Two spinless fermions in a triple well, in one dimension

Two spinless fermions (ħ = m = 1) move in the continuum on the whole line, in the potential v(x) = −3.5 exp(−(x + 2)²/0.5625) − 3 exp(−x²/0.5625) − 4 exp(−(x − 2)²/0.5625). They have the Gaussian repulsion w(r) = 0.5 exp(−r²). E is the lowest level, and E′ the second level.

Bounds, including those on v, orbital energies and Onsager's cost, are rounded outwards (lower ones down, upper ones up). Tabulated gaps come from the printed numbers.

Cutting the line at ±7 with Neumann conditions can only lower E, and v ≥ −0.001 outside. With one or two particles out there, their repulsion dropped and the rest bounded as below, the energy is at least −2.522 − 0.001 = −2.523 or −2 × 0.001 = −0.002. So a lower bound for |x| < 7 holds on the whole line, up to −2.523.

Inside the cuts, orbitals 1 to 4 have energies of at least −2.52119, −2.17621, −1.66429, −0.34642. Dropping w gives E ≥ −2.52119 − 2.17621 = −4.69740.

Onsager: w is positive definite, so the two particles with countercharges 0.7, 0.3 and 0.8 at −2, 0 and 2 have energy ≥ 0, self-terms included. In place of their repulsion, v gains 0.7w(|x + 2|) + 0.3w(|x|) + 0.8w(|x − 2|), at a cost of ½(2 + 0.7² + 0.3² + 0.8²)w(0) + 0.45w(2) + 0.56w(4) ≤ 0.810. The new levels inside the cuts give E ≥ −2.195 − 1.900 − 0.810 = −4.905, worse than dropping w.

A preliminary trial state gives E ≤ −4.69. Bazley's inequality w ≥ P[P(w + c)⁻¹P]⁻¹P − c holds for any projection P and shift c > 0. If P keeps the orbital products with energy under the cutoff −4.69 + c, all others stay at or above −4.69, and a finite matrix gives the bound. For the orbitals (1,2) alone, ⟨w⟩ ≈ 0.0175 − 0.0118 ≈ 0.0057 would become 1/1.982 − 0.5 ≈ 0.0045 at c = 0.5. The cutoff −4.19 keeps one state and gives −4.693. The final trial state's main configurations in the first eight orbitals have these uncertified weights.
orbitals | energy | in that matrix's lowest state | in the final trial state
(1,2) | −2.52119 − 2.17621 = −4.69740 | 1.0000 | 0.9994
(1,3) | −2.52119 − 1.66429 = −4.18548 | left out | 0.0005
all others | – | under 0.0005 | 0.0001

Rayleigh–Ritz with walls at ±7 gives upper bounds, and gaps are relative to w's effect, 0.00518.
c | cutoff | Neumann states | lower | upper | gap | time
0.5 | −4.19 | 1 | −4.6930 | −4.6917 | 25% | 80 ms
2 | −2.69 | 4 | −4.69233 | −4.69207 | 5.0% | 80 ms
3 | −1.69 | 14 | −4.692258 | −4.692167 | 1.8% | 80 ms
5 | 0.31 | 37 | −4.692231 | −4.692201 | 0.58% | 80 ms
10 | 5.31 | 116 | −4.6922235 | −4.6922207 | 0.054% | 0.12 s
So −4.6922235 ≤ E ≤ −4.6922207. Even without w, the enclosures of the orbital energies would leave a gap of 1.5×10⁻⁶. The trial state has ⟨w⟩ ≈ 0.00470 and largest natural occupations 1.000, 1.000, under 0.001, under 0.001, with 0.84, 0.22 and 0.94 particles nearest to x = −2, 0 and 2.

The same method encloses the other states.
state | bound without w (inside the cuts) | main orbitals and weight | lower | upper | minus E
second level | −4.18548 | (1,3), over 99% | −4.145709 | −4.145692 | [0.5465117, 0.5465315]
third level | −3.84050 | (2,3), over 99% | −3.799608 | −3.799593 | [0.8926127, 0.8926305]

Other repulsions give:
w | E | E′ − E
0.05 exp(−r²) | [−4.69683, −4.69682] | [0.51549, 0.51551]
0.125 exp(−r²) | [−4.69601, −4.69600] | [0.52081, 0.52083]
0.25 exp(−r²) | [−4.69469, −4.69468] | [0.52954, 0.52956]
0.75 exp(−r²) | [−4.68998, −4.68997] | [0.56285, 0.56287]